At which order in the interaction does each density-matrix bound fail? Aminodiacetylene (C₄H₃N), (8e, 8o)

The model geometry is Cs, with these bond lengths in Å: C1–C2 1.20; C2–C3 1.35; C3–C4 1.22; C4–N 1.33; C1–H1 1.05; N–H2, N–H3 1.04. Angles: C2–C1–H1 180°, C1–C2–C3 180°, C2–C3–C4 180°, C3–C4–N 180°, H2–N–C4 115°, H2–N–H3 109°. H is the Coulomb Hamiltonian of 8 electrons in the 8 active orbitals of a ¹A′ CASSCF/cc-pVDZ solution, with 13 inner orbitals (11 a′, 2 a″) kept full. The orbitals listed are the canonical Hartree–Fock orbitals of this H. This finite model is defined by its integrals in double precision, and its lower bounds say nothing about the continuum.

Orbitals (Cs labels; main atomic weights):
1 (a′): σ(C1–C2, C2–C3); C2 2s 43%, C1 2p 21%, C3 2p 14%
2 (a′): σ(C1–C2, C2–C3); C2 2p 52%, C3 2p 21%
3 (a″): π(C1–C2); C2 2p 50%, C1 2p 48%
4 (a′): π(C1–C2); C1 2p 52%, C2 2p 46%
5 (a″): π*(C1–C2); C1 2p 51%, C2 2p 45%
6 (a′): π*(C1–C2); C2 2p 48%, C1 2p 47%
7 (a′): σ*(C1–C2, C2–C3); C2 2s 50%, C3 2s 19%, C3 2p 12%
8 (a′): σ*(C1–C2, C2–C3); C2 2p 38%, C1 2s 29%, C3 2s 13%

The determinant Φ with occupations |22220000⟩ lies at −207.5400 hartree. E is H's lowest singlet eigenvalue, in millihartree (mEh) from there, and −E will be called the correlation energy. Now let F be Φ's Fock operator and H(λ) = F + λ(H − F), with integrals again in double precision. E(λ) is its lowest singlet eigenvalue minus ⟨Φ|H(λ)|Φ⟩. How do the lower bounds on E(λ)/λ² depend on λ?

Energy bounds are rounded outwards (lower ones down, upper ones up). The gaps and percentages that follow come from the printed numbers.

⟨H⟩ is linear in the one- and two-electron density matrices (the moments), so its minimum under conditions that every state obeys is a lower bound, here certified in interval arithmetic. The minimizing moments are called the optimum. With annihilators a, occupations n = a†a and their total N, ⟨B†B⟩ ≥ 0 for any linear combination B of monomials aa (D), a†a† (Q) or a†a (G). For aaa (T1) or a†aa (T2), the three-electron terms cancel in ⟨B†B + BB†⟩ ≥ 0. The moments are spin-invariant, and obey the sum rules ⟨X(N − 8)⟩ = ⟨XS_z⟩ = 0 for X = 1 or a†a.

The orbital energies are −1004, −797, −404, −400, 355, 370, 721, 1251 mEh. As λ → 0, E/λ² tends to the MP2 energy. In it, moving electrons i,j → a,b gives −c(x² + y² − xy)/Δ, with the repulsion integrals x = (i,a|j,b) and y = (i,b|j,a), the rise Δ in orbital energies, and c = 1, 2 or 4 orderings of the indices. The largest terms are:
3,4 → 5,6: (3,5|4,6) = −112 and (3,6|4,5) = −14, so −4×(112² + 14² − 112×14)/1529 = −29.2
3,3 → 5,5: (3,5|3,5) = 141, so −141²/1518 = −13.1
4,4 → 6,6: (4,6|4,6) = 140, so −140²/1540 = −12.7
2,3 → 5,8: (2,5|3,8) = −14 and (2,8|3,5) = −77, so −4×(14² + 77² − 14×77)/2807 = −7.2
2,4 → 6,8: (2,6|4,8) = 14 and (2,8|4,6) = 77, so −4×(14² + 77² − 14×77)/2818 = −7.2
1,3 → 5,7: (1,5|3,7) = 33 and (1,7|3,5) = 74, so −4×(33² + 74² − 33×74)/2484 = −6.6
1,4 → 6,7: (1,6|4,7) = −33 and (1,7|4,6) = −74, so −4×(33² + 74² − 33×74)/2495 = −6.6
From unrounded integrals, all terms add up to −105.84 (uncertified).

Bounds on E/λ², from above by the numerically exact full-CI state Ψ, with each gap as a share of that correlation energy. Pauli caps each spin orbital at one electron, and – was not solved.
λ | weight of Φ | upper | D+Pauli | DQ | DG | DQG | DQG+T1 | DQG+T1+T2
1/32 | 0.99995 | −106.016 | −44661 (42027%) | −508 (379%) | −116.48 (9.9%) | −112.08 (5.7%) | −107.484 (1.4%) | –
1/16 | 0.99979 | −106.196 | −23135 (21685%) | −510 (380%) | −116.77 (10%) | −112.35 (5.8%) | −107.678 (1.4%) | –
1/8 | 0.9991 | −106.5802 | −12349 (11487%) | −515 (383%) | −117.40 (10%) | −112.92 (5.9%) | −108.102 (1.4%) | −106.5826 (0.0023%)
1/4 | 0.9965 | −107.4469 | −6915 (6336%) | −529 (392%) | −118.86 (11%) | −114.25 (6.3%) | −109.109 (1.5%) | −107.4623 (0.014%)
1/2 | 0.9855 | −109.6892 | −4135 (3670%) | −564 (414%) | −122.66 (12%) | −117.72 (7.3%) | −111.88 (2.0%) | −109.7917 (0.093%)
1 | 0.930 | −117.682 | −2678 (2176%) | −652 (454%) | −135.46 (15%) | −129.60 (10%) | −122.05 (3.7%) | −118.384 (0.60%)
2 | 0.204 | −199.276 | −1898 (852%) | −1258 (531%) | −221.5 (11%) | −215.83 (8.3%) | −206.24 (3.5%) | −200.891 (0.81%)
−1/2 | 0.9871 | −103.7542 | −5622 (5319%) | −494 (376%) | −113.36 (9.3%) | −109.55 (5.6%) | −105.746 (1.9%) | −103.8090 (0.053%)
−1 | 0.951 | −102.327 | −3346 (3170%) | −514 (402%) | −112.90 (10%) | −109.47 (7.0%) | −106.17 (3.8%) | −102.669 (0.33%)
seconds at λ = 1 | – | – | 0.1 | 0.1 | 0.2 | 0.2 | 0.6 | 4.5

If a gap in E goes as λᵖ, then doubling λ multiplies the gap in E/λ² by 2ᵖ⁻².
conditions | λ | p
D+Pauli | 1/32 to 1/16 | 2 + log₂(23028.804/44554.984) = 1.0
DQ | 1/32 to 1/16 | 2 + log₂(403.804/401.984) = 2.0
DG | 1/32 to 1/16 | 2 + log₂(10.574/10.464) = 2.0
DQG | 1/32 to 1/16 | 2 + log₂(6.154/6.064) = 2.0
DQG+T1 | 1/32 to 1/16 | 2 + log₂(1.482/1.468) = 2.0
DQG+T1+T2 | 1/8 to 1/4 | 2 + log₂(0.0154/0.0024) = 4.7
To judge by these couplings: D+Pauli fails already at first order; DQ, DG, DQG and DQG+T1 get the second-order (MP2) term wrong; DQG+T1+T2 has an error that falls much faster than λ².

An eigenvalue is the least value of a condition's mean square over B with coefficients of norm 1. These are uncertified, like the moments below (– if above −10⁻⁵).
λ | 1/8 | 1/4 | 1/2 | 1 | 2 | −1/2 | −1
G at the DQ optimum | −0.031 | −0.12 | −0.43 | −1.3 | −3.0 | −0.32 | −0.91
T1 at the DQG optimum | −0.00005 | −0.00020 | −0.00099 | −0.0056 | −0.039 | −0.00050 | −0.0016
T2 at the DQG optimum | −0.00007 | −0.00030 | −0.0014 | −0.0074 | −0.093 | −0.00081 | −0.0031

At λ = 1/4, the DQ optimum violates G, for example on orbitals 3, 4 [π(C1–C2)] and 5, 6 [π*(C1–C2)]. Take B₁ = a†₆↑a₄↑, B₂ = a†₆↓a₄↓ and B₃ = a†₃↑a₅↑.
rounded mean of | Ψ | DQ
B₁†B₁ = n₄↑(1−n₆↑) = n₄↑ − n₄↑n₆↑ | 0.999 | 0.996
B₂†B₂ = n₄↓(1−n₆↓) = n₄↓ − n₄↓n₆↓ | 0.999 | 0.996
B₃†B₃ = (1−n₃↑)n₅↑ = n₅↑ − n₃↑n₅↑ | 0.001 | 0.004
B₁†B₂ = a†₄↑a₆↑a†₆↓a₄↓ = −a†₄↑a†₆↓a₆↑a₄↓ | 0.001 | 0.000
B₁†B₃ = a†₄↑a₆↑a†₃↑a₅↑ = a†₃↑a†₄↑a₆↑a₅↑ | 0.016 | 0.073
B₂†B₃ = a†₄↓a₆↓a†₃↑a₅↑ = a†₃↑a†₄↓a₆↓a₅↑ | 0.019 | 0.067
For B = B₁ + B₂ − 10B₃, the last column gives ⟨B†B⟩ = 0.996 + 0.996 + 100×0.004 + 2×0.000 − 20×0.073 − 20×0.067 = −0.408, against 1.400 in Ψ.

At λ = 1/4, the DQG optimum violates T1, for example on orbitals 2 [σ(C1–C2, C2–C3)] and 7, 8 [σ*(C1–C2, C2–C3)]. For B = a₈↑a₇↑a₂↑ (braces are anticommutators), {B†, B} = n₂↑n₇↑n₈↑ + (1−n₂↑)(1−n₇↑)(1−n₈↑) = 1 − n₂↑ − n₇↑ − n₈↑ + n₂↑n₇↑ + n₂↑n₈↑ + n₇↑n₈↑ has the mean 0.00001 in Ψ, but −0.00004 in that optimum.

At λ = 1/4, the DQG optimum violates T2, for example on orbitals 3 [π(C1–C2)], 5 [π*(C1–C2)] and 7 [σ*(C1–C2, C2–C3)]. Take B₁ = a†₅↓a₇↑a₃↑ and B₂ = a†₇↓a₅↑a₃↑.
rounded mean of | Ψ | DQG
{B₁†, B₁} = n₃↑(1−n₅↓)n₇↑ + (1−n₃↑)n₅↓(1−n₇↑) = n₅↓ − n₃↑n₅↓ + n₃↑n₇↑ − n₅↓n₇↑ | 0.000867 | 0.000676
{B₂†, B₂} = n₃↑n₅↑(1−n₇↓) + (1−n₃↑)(1−n₅↑)n₇↓ | 0.000053 | 0.000004
{B₁†, B₂} = −[n₃↑ + (1−n₃↑)]a†₇↑a†₇↓a₅↓a₅↑ = −a†₇↑a†₇↓a₅↓a₅↑ | −0.000139 | −0.000168
In the last column the cross term's size exceeds the Cauchy–Schwarz limit √(0.000676×0.000004) = 0.000052. For B = B₁ + 3B₂, ⟨B†B + BB†⟩ = 0.000676 + 9×0.000004 − 6×0.000168 = −0.000296, against 0.000510 in Ψ.

At λ = 2, the DQ optimum violates G, for example on orbitals 1 [σ(C1–C2, C2–C3)] and 7 [σ*(C1–C2, C2–C3)]. Take B₁ = a†₇↑a₁↓ and B₂ = a†₁↑a₇↓.
rounded mean of | Ψ | DQ
B₁†B₁ = n₁↓(1−n₇↑) = n₁↓ − n₁↓n₇↑ | 0.842 | −0.250
B₂†B₂ = (1−n₁↑)n₇↓ = n₇↓ − n₁↑n₇↓ | 0.079 | −0.250
B₁†B₂ = a†₁↓a₇↑a†₁↑a₇↓ = −a†₁↑a†₁↓a₇↓a₇↑ | 0.148 | 1.156
The last column's −0.250 for B₁ is already impossible, and the cross term makes it worse. For B = B₁ − B₂, ⟨B†B⟩ = −0.250 − 0.250 − 2×1.156 = −2.812, against 0.625 in Ψ.

At λ = −1, the DG optimum violates Q, for example on orbitals 4 [π(C1–C2)] and 6 [π*(C1–C2)]. Take B₁ = a†₆↑a†₆↓ and B₂ = a†₄↑a†₄↓.
rounded mean of | Ψ | DG
B₁†B₁ = (1−n₆↑)(1−n₆↓) = 1 − n₆↑ − n₆↓ + n₆↑n₆↓ | 0.9672 | 0.9651
B₂†B₂ = (1−n₄↑)(1−n₄↓) = 1 − n₄↑ − n₄↓ + n₄↑n₄↓ | 0.0071 | 0.0075
B₁†B₂ = a₆↓a₆↑a†₄↑a†₄↓ = a†₄↑a†₄↓a₆↓a₆↑ | 0.0807 | 0.0890
In the last column the cross term's size exceeds the Cauchy–Schwarz limit √(0.9651×0.0075) = 0.0851. For B = B₁ − 10B₂, ⟨B†B⟩ = 0.9651 + 100×0.0075 − 20×0.0890 = −0.0649, against 0.0632 in Ψ.

The DQ gap is 30 times the DG gap with repulsion (λ = 1), and 39 times it with attraction (λ = −1).